A wire network of eight cells at flux 1/5 per square

· · · 1 2 ·
· 3 · 2 2 4
5 6 6 7 7 ·
5 8 8 · · ·

Equal digits mark the unit squares of one cell, and thin wires follow the cells' outlines. With f = 1/5 flux quanta per square, bound the lowest eigenvalue λ of (−i d/ds − a)², where a is the vector potential along a wire and junctions are Kirchhoff. In a superconductor, λ sets the Little–Parks shift of Tc.

Bounds are rounded outwards (lower ones down, upper ones up). Percentages come from the printed bounds.

From the picture's lower left corner, the junctions are at A(4, 4), B(3, 3), C(5, 3), D(1, 2), E(2, 2), F(3, 2), G(5, 2), H(1, 1), I(3, 1), J(1, 0). A ring of length P whose flux is δ from an integer costs at least (2πδ/P)². Share out each wire's kinetic energy among rings:

cells enclosed | wires | P | flux | level | share | share×level ≥
1 | AB AB′ | 4 | 1/5 | π²/100 | 1/2 | 0.0493
2 | AB AC BF CG FG | 8 | 3/5 | π²/100 | 1/2 | 0.0493
3 | DE DE′ | 4 | 1/5 | π²/100 | 2/3 | 0.0657
4 | CG CG′ | 4 | 1/5 | π²/100 | 1/2 | 0.0493
5 | DH DJ HJ | 6 | 2/5 | 4π²/225 | 1/2 | 0.0877
6 | DE DH EF FI HI | 6 | 2/5 | 4π²/225 | 1/3 | 0.0584
7 | FG FI GI | 6 | 2/5 | 4π²/225 | 1/3 | 0.0584
8 | HI HJ IJ | 6 | 2/5 | 4π²/225 | 1/3 | 0.0584
1, 2, 4, 7 | AB′ AC BF CG′ FI GI | 12 | 7/5 | π²/225 | 1/3 | 0.0146
3, 6, 7, 8 | DE′ DH EF FG GI HJ IJ | 14 | 7/5 | 4π²/1225 | 1/6 | 0.0053
1, 2, 3, 4, 5, 6, 7, 8 | AB′ AC BF CG′ DE′ DJ EF GI IJ | 22 | 14/5 | π²/3025 | 1/6 | 0.0005

No wire's shares may exceed 1 in all, and each wire collects share×level from every ring through it. The phase θ is for later.

wire | cells beside it | ℓ | θ = 2πf∫x dy | share used | cost per probability
AB | 1, 2 | 2 | −8π/5 | 1 | 0.0493 + 0.0493 = 0.0986
AB′ | 1 | 2 | −6π/5 | 1 | 0.0493 + 0.0146 + 0.0005 = 0.0644
AC | 2 | 2 | −2π | 1 | 0.0493 + 0.0146 + 0.0005 = 0.0644
BF | 2 | 1 | −6π/5 | 1 | 0.0493 + 0.0146 + 0.0005 = 0.0644
CG | 2, 4 | 1 | −2π | 1 | 0.0493 + 0.0493 = 0.0986
CG′ | 4 | 3 | −12π/5 | 1 | 0.0493 + 0.0146 + 0.0005 = 0.0644
DE | 3, 6 | 1 | 0 | 1 | 0.0657 + 0.0584 = 0.1241
DE′ | 3 | 3 | −2π/5 | 1 | 0.0657 + 0.0053 + 0.0005 = 0.0715
DH | 5, 6 | 1 | −2π/5 | 1 | 0.0877 + 0.0584 + 0.0053 = 0.1514
DJ | 5 | 4 | 0 | 2/3 | 0.0877 + 0.0005 = 0.0882
EF | 6 | 1 | 0 | 2/3 | 0.0584 + 0.0053 + 0.0005 = 0.0642
FG | 2, 7 | 2 | 0 | 1 | 0.0493 + 0.0584 + 0.0053 = 0.1130
FI | 6, 7 | 1 | −6π/5 | 1 | 0.0584 + 0.0584 + 0.0146 = 0.1314
GI | 7 | 3 | −2π | 1 | 0.0584 + 0.0146 + 0.0053 + 0.0005 = 0.0788
HI | 6, 8 | 2 | 0 | 2/3 | 0.0584 + 0.0584 = 0.1168
HJ | 5, 8 | 1 | −2π/5 | 1 | 0.0877 + 0.0584 + 0.0053 = 0.1514
IJ | 8 | 3 | −6π/5 | 2/3 | 0.0584 + 0.0053 + 0.0005 = 0.0642

The cheapest wire bounds the whole, so λ ≥ 0.0642, set by EF and IJ. From above, London's trial state has constant modulus. If its phase winds (0, 1, 0, 0, 0, 1, 0, 0) times around the cells, its loop currents 2πj obey Kirchhoff's equations, with lengths as resistances and winding − flux as the source:

4j₁ − 2j₂ = −1/5
−2j₁ + 8j₂ − j₄ − 2j₇ = 1 − 3/5
4j₃ − j₆ = −1/5
−j₂ + 4j₄ = −1/5
6j₅ − j₆ − j₈ = −2/5
−j₃ − j₅ + 6j₆ − j₇ − 2j₈ = 1 − 2/5
−2j₂ − j₆ + 6j₇ = −2/5
−j₅ − 2j₆ + 6j₈ = −2/5

Thus j ≈ (−0.0389, 0.0222, −0.0364, −0.0445, −0.0676, 0.0544, −0.0502, −0.0598), and Σj×(right side) ≈ 0.1365. Times 4π², over the total length 33, this gives λ ≤ 0.1633. The windings (0, 1, 0, 0, 0, 0, 0, 1) give the next-lowest value, 0.1981.

Solving on each wire gives an exact count. The levels below k² number Σ⌊kℓ/π⌋ plus the negative pivots of the Hermitian matrix with diagonal Σ cot kℓ and off-diagonals −Σexp(iθ)/sin kℓ.

Here every kℓ is below π, so only the pivots count.

k | pivots, A to J | count
0.3565 | 3.47, 3.23, 3.35, 6.06, 4.02, 4.35, 0.729, 3.92, 0.642, 0.00089 | 0
0.3566 | 3.47, 3.23, 3.35, 6.06, 4.02, 4.35, 0.726, 3.91, 0.629, −0.045 | 1

The count gives 0.127092 ≤ λ ≤ 0.127164. The rings reach 50% of that upper bound, and London's exceeds it by 28%.

The three methods at this and other fields:

flux f | rings' bound, best shares | λ | London's bound | windings
1/12 | 0.0409 | 0.0785 to 0.0786 | 0.0811 | (0, 0, 0, 0, 0, 0, 0, 0)
1/6 | 0.0593 | 0.117 to 0.118 | 0.153 | (0, 1, 0, 0, 0, 1, 0, 0)
1/5 | 0.0691 | 0.127092 to 0.127164 | 0.164 | (0, 1, 0, 0, 0, 1, 0, 0)
1/4 | 0.0693 | 0.157 to 0.158 | 0.214 | (0, 1, 0, 0, 1, 1, 0, 0)
1/3 | 0.0549 | 0.188 to 0.189 | 0.229 | (0, 1, 0, 0, 1, 1, 1, 0)
5/12 | 0.0473 | 0.122 to 0.123 | 0.233 | (0, 1, 0, 0, 1, 1, 1, 1)
1/2 | 0.0380 | 0.0825 to 0.0826 | 0.232 | (0, 2, 0, 0, 1, 1, 1, 1)